Lowest energy at 5/2 flux quanta per cell in a square lattice with plane group p4

A spinless charge in the infinite plane has H = (−i∇ − A)² + V, with

V = −0.6 C₁ − 0.6 C₂
C₁ = cos 2x + cos 2y
C₂ = cos(2x + y) + cos(x − 2y)

Lengths are in units of a/2π and energies of (2πħ/a)²/2m, for a square of side a. Reciprocal vectors G = (h, j) have integer entries, and |G|² = h² + j². The field B = curl A is uniform, and B times the cell's area is 2π × 5/2. Bound the bottom E₀ of the spectrum.

Bounds are rounded outwards (lower ones down, upper ones up) unless marked ≈, and the factors exp(−X/2) and √(1 − exp(−X)) below are rounded up. Percentages come from the printed numbers.

The cell's area is 4π², so B ≈ 0.3978874, and without V the Landau levels are (2n + 1)B. Term by term, V ≥ v = −(0.6×2 + 0.6×2) = −2.4. Hence E₀ ≥ B + v ≥ −2.003. By the diamagnetic inequality, E₀ is also at least its value with no field, which plane waves put above −0.172. To mix the two, let K = (−i∇ − A)² ≥ B and write H = 0.2K + (0.8K + V). The bracket is at least the bottom of −0.8∇² + V, which plane waves put above −0.225. So E₀ ≥ 0.2B − 0.225 ≥ −0.146, better than either.

Let P project on the lowest Landau level. It turns a wave exp(iG·r) into exp(−X/2) times a unitary, with X = |G|²/2B. These are the waves of V and V²:

wave | G² | sum of coefficients' sizes ≤ | X | exp(−X/2) ≤
C₁ | 4 | 2 | 5.0265 | 0.082
C₂ | 5 | 2 | 6.28 | 0.044
C₃ = cos x + cos y | 1 | 2 | 1.257 | 0.534
C₄ = cos(2x − y) + cos(x + 2y) | 5 | 2 | 6.28 | 0.044
C₅ = cos 2x cos 2y | 8 | 1 | 10.1 | 0.007
C₆ = cos(3x − y) + cos(x + 3y) | 10 | 2 | 12.6 | 0.002
C₇ = cos(3x − 2y) + cos(2x + 3y) | 13 | 2 | 16.3 | 0.001
C₈ = cos 4x + cos 4y | 16 | 2 | 20.1 | 0.001
C₉ = cos(4x + y) + cos(x − 4y) | 17 | 2 | 21.4 | 0.001
C₁₀ = cos(4x + 2y) + cos(2x − 4y) | 20 | 2 | 25.1 | 0.001

So ‖PVP‖ ≤ 1.2×0.082 + 1.2×0.044 = 0.1512. Each wave leaks out of the level with amplitude √(1 − exp(−X)), so the squared coupling to higher levels is at most (1.2×0.997 + 1.2×1)² ≤ 5.75. It's also at most ‖PV²P‖, and
V² = 0.72 + 0.36 C₃ + 0.36 C₄ + 0.72 C₅ + 0.36 C₆ + 0.36 C₇ + 0.18 C₈ + 0.36 C₉ + 0.18 C₁₀
makes that at most 0.72 + 0.72×0.534 + 0.72×0.044 + 0.72×0.007 + 0.72×0.002 + 0.72×0.001 + 0.36×0.001 + 0.72×0.001 + 0.36×0.001 ≤ 1.15. The two blocks of H are at least B − 0.1512 ≥ 0.2466 and 3B + v ≥ −1.2064. The 2×2 matrix with that diagonal and squared coupling 1.15 gives E₀ ≥ −1.776, which is no improvement. From above, the level's Gaussian state damps each wave by exp(−X). Centred at (0, 0)π, where C₁ ≈ 2.00 and C₂ ≈ 2.00, it gives E₀ ≤ 0.388.

The unitaries for (1, 0) and (0, 1) commute up to exp(±2πi × 2/5), so they reduce to 5×5 clock and shift matrices, times phases exp(iθ₁) and exp(iθ₂). Now let P keep N levels. At each θ, Ritz's method gives an upper bound. Any E < (2N + 1)B + v is a lower one if no eigenvalue falls below it on subtracting [PV²P − (PVP)²]/[(2N + 1)B + v − E] (Schur). The best state's energy is stationary in θ, so a grid of half-spacing δ misses it by at most ½Σ|V(G)|(|h| + |j|)²δ² ≈ 7.80δ², an allowance that the lower bounds include.

N | (2N + 1)B + v | E₀ ≥ | E₀ ≤ | width/(B − E₀) | allowance for θ | time
1 | −1.21 | −1.690 | 0.321 | 626% | 0.0095 | 0.4 s
2 | −0.41 | −1.117 | 0.312 | 444% | 0.0095 | 0.5 s
4 | 1.18 | −0.338 | 0.260 | 186% | 0.0095 | 0.6 s
8 | 4.36 | 0.048 | 0.107 | 18% | 0.0011 | 9.2 s
20 | 13.91 | 0.07541 | 0.07638 | 0.30% | 1.3×10⁻⁵ | 48 s

So 0.07541 ≤ E₀ ≤ 0.07638, and the lattice lowers the energy by between 0.32150 and 0.32248. The table's percentages take B − E₀ as 0.32150. At other fields:

flux quanta | B | E₀ | B − E₀
0 | 0 | [−0.172, −0.171] | [0.171, 0.172]
2 | 0.3183 | [0.025, 0.029] | [0.289, 0.294]
5/2 | 0.3978874 | [0.07541, 0.07638] | [0.32150, 0.32248]
6 | 0.9549 | [0.362, 0.364] | [0.590, 0.593]